Concavity in a coupling for Rydberg atoms with blockade on an open chain of five sites

The bonds ⟨ij⟩ are 1–2, 2–3, 3–4, 4–5. Each atom is 0 or 1 (excited, at energy δ), and bonded atoms are never both excited. Each allowed flip has amplitude −g. Bound the lowest eigenvalue E(δ) over the whole range given, and at its midpoint the ground-state mean O of dH/dδ, which is the number of excited sites.
  (a) g = 1; −2 ≤ δ ≤ 0
  (b) g = 2 on sites 1, 5 and 1 elsewhere; −3 ≤ δ ≤ −1
  (c) g = 3 on sites 1, 5 and 1 elsewhere; 0 ≤ δ ≤ 2

Bounds are rounded outwards (lower ones down, upper ones up). Percentages come from the rounded numbers as printed.

(a) No off-diagonal element is positive, so by Perron–Frobenius some ground state is nonnegative and has every symmetry. Up to the site permutation (1 5)(2 4), the amplitudes (with their weights) are ψ₁ on 00000 (1), ψ₂ on 10000 (2), ψ₃ on 01000 (2), ψ₄ on 00100 (1), ψ₅ on 10100 (2), ψ₆ on 10010 (2), ψ₇ on 10001 (1), ψ₈ on 01010 (1), ψ₉ on 10101 (1). The weight w counts the configurations that share an amplitude. H is symmetric for the squared norm Σ wψ², and ⟨H⟩ = Σ wψ(Hψ)/Σ wψ². On the amplitudes, H acts as
  (Hψ)₁ = −2ψ₂ − 2ψ₃ − ψ₄
  (Hψ)₂ = −ψ₁ + δψ₂ − ψ₅ − ψ₆ − ψ₇
  (Hψ)₃ = −ψ₁ + δψ₃ − ψ₆ − ψ₈
  (Hψ)₄ = −ψ₁ + δψ₄ − 2ψ₅
  (Hψ)₅ = −ψ₂ − ψ₄ + 2δψ₅ − ψ₉
  (Hψ)₆ = −ψ₂ − ψ₃ + 2δψ₆
  (Hψ)₇ = −2ψ₂ + 2δψ₇ − ψ₉
  (Hψ)₈ = −2ψ₃ + 2δψ₈
  (Hψ)₉ = −2ψ₅ − ψ₇ + 3δψ₉

For any positive ψ, the lowest level is a weighted average of the entry-by-entry ratios Hψ/ψ, as the overlap of ψ with that nonnegative ground state shows. So the least ratio is a lower bound (Barta). Barta's bound at the two ends:
  at δ = −2, ψ = (4, 7, 2, 7, 15, 3, 15, 2, 35) gives Hψ = (−25, −51, −13, −48, −109, −21, −109, −12, −255) and E ≥ −51/7 ≥ −7.29
  at δ = 0, ψ = (60, 48, 31, 41, 37, 24, 39, 19, 34) gives Hψ = (−199, −160, −103, −134, −123, −79, −130, −62, −113) and E ≥ −10/3 ≥ −3.34
A minimum of linear functions is concave, so in between E lies above the chord through these bounds: E ≥ −3.34 + 1.975δ.

The trial state (4, 6, 2, 5, 8, 3, 8, 1, 12) gives
  E ≤ [−84 − 276 − 32 − 100 − 368 − 48 − 192 − 4 − 288 + (72 + 8 + 25 + 256 + 36 + 128 + 2 + 432)δ]/(16 + 72 + 8 + 25 + 128 + 18 + 64 + 1 + 144) = (−1392 + 959δ)/476,
so −5.315 ≤ E(−1) ≤ −4.93. The midpoint's ground state is a trial state at both ends, so E(midpoint ± s) ≤ E(midpoint) ± sO. Thus (−3.34 + 4.93) ≤ O ≤ (−4.93 + 7.29), or 1.590 ≤ O ≤ 2.360. Numerically (uncertified) E(−1) ≈ −4.943 and O ≈ 2.026, so the range is 38% of |O|.

(b) Now
  (Hψ)₁ = −4ψ₂ − 2ψ₃ − ψ₄
  (Hψ)₂ = −2ψ₁ + δψ₂ − ψ₅ − ψ₆ − 2ψ₇
  (Hψ)₃ = −ψ₁ + δψ₃ − 2ψ₆ − ψ₈
  (Hψ)₄ = −ψ₁ + δψ₄ − 4ψ₅
  (Hψ)₅ = −ψ₂ − 2ψ₄ + 2δψ₅ − 2ψ₉
  (Hψ)₆ = −ψ₂ − 2ψ₃ + 2δψ₆
  (Hψ)₇ = −4ψ₂ + 2δψ₇ − ψ₉
  (Hψ)₈ = −2ψ₃ + 2δψ₈
  (Hψ)₉ = −4ψ₅ − ψ₇ + 3δψ₉

Barta's bound at the two ends:
  at δ = −3, ψ = (5, 9, 2, 15, 28, 3, 17, 1, 55) gives Hψ = (−55, −102, −18, −162, −317, −31, −193, −10, −624) and E ≥ −193/17 ≥ −11.36
  at δ = −1, ψ = (20, 24, 7, 26, 33, 8, 29, 3, 42) gives Hψ = (−136, −163, −46, −178, −226, −54, −196, −20, −287) and E ≥ −226/33 ≥ −6.85
The chord gives E ≥ −4.595 + 2.255δ.

The trial state (3, 4, 1, 6, 9, 1, 6, 0, 14) gives
  E ≤ [−72 − 224 − 10 − 234 − 792 − 12 − 180 − 588 + (32 + 2 + 36 + 324 + 4 + 72 + 588)δ]/(9 + 32 + 2 + 36 + 162 + 2 + 36 + 196) = (−2112 + 1058δ)/475,
so −9.105 ≤ E(−2) ≤ −8.9. The ends then give (−6.85 + 8.9) ≤ O ≤ (−8.9 + 11.36), or 2.050 ≤ O ≤ 2.460. Numerically E(−2) ≈ −8.911 and O ≈ 2.273, so the range is 18% of |O|.

(c) Now
  (Hψ)₁ = −6ψ₂ − 2ψ₃ − ψ₄
  (Hψ)₂ = −3ψ₁ + δψ₂ − ψ₅ − ψ₆ − 3ψ₇
  (Hψ)₃ = −ψ₁ + δψ₃ − 3ψ₆ − ψ₈
  (Hψ)₄ = −ψ₁ + δψ₄ − 6ψ₅
  (Hψ)₅ = −ψ₂ − 3ψ₄ + 2δψ₅ − 3ψ₉
  (Hψ)₆ = −ψ₂ − 3ψ₃ + 2δψ₆
  (Hψ)₇ = −6ψ₂ + 2δψ₇ − ψ₉
  (Hψ)₈ = −2ψ₃ + 2δψ₈
  (Hψ)₉ = −6ψ₅ − ψ₇ + 3δψ₉

Barta's bound at the two ends:
  at δ = 0, ψ = (27, 26, 7, 23, 23, 7, 25, 2, 23) gives Hψ = (−193, −186, −50, −165, −164, −47, −179, −14, −163) and E ≥ −165/23 ≥ −7.18
  at δ = 2, ψ = (52, 36, 12, 20, 14, 8, 25, 3, 10) gives Hψ = (−260, −181, −55, −96, −70, −40, −126, −12, −49) and E ≥ −5.04
The chord gives E ≥ −7.18 + 1.07δ.

The trial state (15, 12, 4, 8, 7, 3, 10, 1, 6) gives
  E ≤ [−1320 − 2040 − 200 − 456 − 756 − 144 − 780 − 8 − 312 + (288 + 32 + 64 + 196 + 36 + 200 + 2 + 108)δ]/(225 + 288 + 32 + 64 + 98 + 18 + 100 + 1 + 36) = (−6016 + 926δ)/862,
so −6.110 ≤ E(1) ≤ −5.9. The ends then give (−5.04 + 5.9) ≤ O ≤ (−5.9 + 7.18), or 0.860 ≤ O ≤ 1.280. Numerically E(1) ≈ −5.910 and O ≈ 1.056, so the range is 40% of |O|.